Casimir inequalities for a spin-(3/2, ½) Heisenberg strip with two sites, one triangle and one square per cell

Each cell n ∈ ℤ has spins aₙ and bₙ of lengths 3/2 and ½ (ħ = 1), and

H = Σₙ [aₙ·bₙ + aₙ·bₙ₊₁ + bₙ·aₙ₊₁ + aₙ·aₙ₊₂].

Bound the ground-state energy per cell, e, in exact rationals by adding angular momenta.

Bounds are rounded outwards (lower ones down, upper ones up), but a fraction's decimal after ≈ is rounded to the nearest. The gap and percentages come from the printed bounds.

Averaged over n, let x = ⟨aₙ·bₙ⟩, y = ⟨aₙ·bₙ₊₁ + bₙ·aₙ₊₁⟩/2 and z = ⟨aₙ·aₙ₊₂⟩, so that e = x + 2y + z. A block here is two groups of spins, with one coupling inside each and one between them. The pairs in a group of total length A add up to [A(A + 1) − Σs(s + 1)]/2, and groups of lengths A ≥ B have a scalar product in [−B(A + 1), AB]. A block's lowest level, averaged over its images under the lattice's symmetries, is a linear inequality on the means, and a linear program combines these.

Single bonds give x ≥ −5/4, y ≥ −5/4 and z ≥ −15/4, so e ≥ −5/4 − 5/2 − 15/4 = −15/2 = −7.5.

Blocks of three spins:
- (a₁ + b₂ + a₃)² ≥ 3/4 (spin ½ or more) puts its three pairs' sum at or above (3/4 − 2×15/4 − 3/4)/2, so 2y + z ≥ −15/4 (the last optimum had −25/4).
Then e = x + (2y + z) ≥ −5/4 − 15/4 = −5. An optimal point is x = −5/4, y = −1/2, z = −11/4. Such blocks of four, five or six gain nothing in x, y and z alone.

Bring in the uncoupled p = ⟨bₙ·bₙ₊₁⟩ and q = ⟨aₙ·bₙ₊₂ + bₙ·aₙ₊₂⟩/2, which must cancel in the end:
- With a₁ + b₂ and b₁ + a₃ of lengths (1, 1), (1, 2), (2, 1) or (2, 2), 2 (a₁ + b₂)·(b₁ + a₃) + 3 a₁·b₂ + b₁·a₃ is at least −4 − 15/4 − 5/4 = −9, −6 − 15/4 + 3/4 = −9, −6 + 9/4 − 5/4 = −5 or −12 + 9/4 + 3/4 = −9, so 2x + 5y + 2z + 2p + q ≥ −9.
- With a₃ + b₃ of length 1 or 2, (a₁ + a₅)·(a₃ + b₃) + 2 a₃·b₃ is at least −4 − 5/2 = −13/2 or −8 + 3/2 = −13/2, so x + z + q ≥ −13/4.
- With b₂ + a₃ of length 1 or 2, −4 b₁·(b₂ + a₃) + b₂·a₃ is at least −2 − 5/4 = −13/4 or −4 + 3/4 = −13/4, so y − 4p − 4q ≥ −13/4.
- b₁·b₂ ≤ ½×½, so p ≤ 1/4.
Then e = (7/19)(2x + 5y + 2z + 2p + q) + (5/19)(x + z + q) + (3/19)(y − 4p − 4q) − (2/19)p ≥ −63/19 − 65/76 − 39/76 − 1/38 = −179/38 ≈ −4.7105. An optimal point is x = −91/76, y = −39/76, z = −189/76, p = 1/4, q = 33/76.

Bring in the uncoupled r = ⟨aₙ·bₙ₊₃ + bₙ·aₙ₊₃⟩/2 and t = ⟨aₙ·aₙ₊₄⟩, which must cancel in the end:
- With a₁ + b₁ + b₂ of length ½, 3/2 or 5/2, 3 a₃·(a₁ + b₁ + b₂) + 5 (a₁·b₁ + a₁·b₂ + b₁·b₂) is at least −15/4 − 45/4 = −15, −45/4 − 15/4 = −15 or −63/4 + 35/4 = −7, so 5x + 8y + 3z + 5p + 3q ≥ −15.
- With a₁ + b₂ + b₃ + a₅ of length 0, 1, 2, 3 or 4, 8 a₃·(a₁ + b₂ + b₃ + a₅) + 3 (a₁·b₂ + a₁·b₃ + a₁·a₅ + b₂·b₃ + b₂·a₅ + b₃·a₅) is at least −27/2, −61/2, −81/2, −87/2 or −87/2, so 8x + 11y + 16z + 3p + 6q + 3r + 3t ≥ −87/2.
- With a₁ + b₂ + a₅ and a₃ + b₃ of lengths (½, 1), (½, 2), (3/2, 1), (3/2, 2), (5/2, 1), (5/2, 2), (7/2, 1) or (7/2, 2), 28 (a₃ + b₃)·(a₁ + b₂ + a₅) + 8 (a₁·b₂ + a₁·a₅ + b₂·a₅) + 63 a₃·b₃ is at least −547/4, −99/4, −667/4, −387/4, −699/4, −587/4, −699/4 or −699/4, so 63x + 36y + 56z + 28p + 56q + 8r + 8t ≥ −699/4.
- With a₁ + a₃ of length 0, 1, 2 or 3, 4 b₂·(a₁ + a₃) + a₁·a₃ is at least 0 − 15/4 = −15/4, −4 − 11/4 = −27/4, −6 − 3/4 = −27/4 or −8 + 9/4 = −23/4, so 8y + z ≥ −27/4.
- With a₁ + b₂ and b₃ + a₅ of lengths (1, 1), (1, 2), (2, 1) or (2, 2), −2 (a₁ + b₂)·(b₃ + a₅) + 2 a₁·b₂ + b₃·a₅ is at least −2 − 5/2 − 5/4 = −23/4, −4 − 5/2 + 3/4 = −23/4, −4 + 3/2 − 5/4 = −15/4 or −8 + 3/2 + 3/4 = −23/4, so 2y − 2p − q − 2r − 2t ≥ −23/4.
Then e = (3228/28237)(5x + 8y + 3z + 5p + 3q) + (3568/141185)(8x + 11y + 16z + 3p + 6q + 3r + 3t) + (507/141185)(63x + 36y + 56z + 28p + 56q + 8r + 8t) + (1457/28237)(8y + z) + (4542/28237)(y − 4p − 4q) + (1476/28237)(2y − 2p − q − 2r − 2t) ≥ −48420/28237 − 155208/141185 − 354393/564740 − 39339/112948 − 29523/56474 − 8487/28237 = −260529/56474 ≈ −4.6133.

All two-group blocks of up to six among nine consecutive spins (ordered a₁, b₁, a₂, …), with 13 unknowns, give e ≥ −4.3140 from 12 inequalities, a separate certificate that is not printed. The uncoupled p, q, r and t were picked with hindsight, by trying subsets of the means in this program's certificate.

From above, take products of blocks in which two groups at full length are coupled to their least total spin. The projection theorem gives the moments, and a bond between blocks has their product. Periods of 1, 2, 3 and 4 cells were searched.
- Single spins, repeated every four cells: point a₁, b₂, b₃, a₄ up and b₁, a₂, a₃, b₄ down. Then x = −3/4, y = (4×3/4 − 4×3/4)/8 = 0 and z = −9/4, so e ≤ −3.
- Pairs: nothing lower was found.
- Up to four spins, repeated every four cells: couple a₁ + a₂ (spin 3) with b₁ + b₂ (spin 1) to total spin 2, pointing up, so that, for example, ⟨a₁·b₁⟩ = −1, ⟨aᶻ₁⟩ = 4/3 and ⟨bᶻ₁⟩ = −1/3; likewise a₃ + a₄ with b₃ + b₄, pointing down. Then x = −1, y = (−4×1 + 4×4/9)/8 = −5/18 and z = −16/9, so e ≤ −10/3 ≈ −3.3333.

Numerically, locally translation-invariant density matrices on 8 spins certify e ≥ −4.547 (2 s for the best cluster tried), and a matrix-product state of bond dimension 32 certifies e ≤ −3.852 (2 s). The gap between the rational bounds −4.3140 (from all two-group blocks) and −10/3 is 0.981, about 25% of |e| ≈ 3.852.

The matrix-product state has x = −1.038, y = −0.181, z = −2.452, p = 0.076, q = 0.583, r = 0.162 and t = 1.529 (uncertified). Its excess over −260529/56474, which includes its own error, is the sum of each inequality's slack times its multiplier:

inequality | slack | multiplier | product
5x + 8y + 3z + 5p + 3q ≥ −15 | 3.135 | 3228/28237 | 0.358
8x + 11y + 16z + 3p + 6q + 3r + 3t ≥ −87/2 | 2.772 | 3568/141185 | 0.070
63x + 36y + 56z + 28p + 56q + 8r + 8t ≥ −699/4 | 13.832 | 507/141185 | 0.050
8y + z ≥ −27/4 | 2.850 | 1457/28237 | 0.147
y − 4p − 4q ≥ −13/4 | 0.433 | 4542/28237 | 0.070
2y − 2p − q − 2r − 2t ≥ −23/4 | 1.271 | 1476/28237 | 0.066

These products, from the rounded means, add up to 0.761.

With coupling J on the z bonds, e = x + 2y + Jz. Keep to coupled pairs. Other blocks then matter too:
- b₁·(a₁ + a₂) ≥ −½×(3 + 1), so x + y ≥ −2.
- b₂·(a₁ + a₂ + a₃) ≥ −½×(9/2 + 1), so x + 2y ≥ −11/4.
- a₃·(a₁ + b₃ + a₅) ≥ −3/2×(7/2 + 1), so x + 2z ≥ −27/4.
- a₃·(a₁ + a₅) ≥ −3/2×(3 + 1), so z ≥ −3.

J | optimal x, y, z | e ≥
0 to 1/4 | −5/4, −3/4, −3/4 | −11/4 − (3/4)J
1/4 to 3 | −5/4, −1/2, −11/4 | −9/4 − (11/4)J
3 to 4 | −3/4, −3/8, −3 | −3/2 − 3J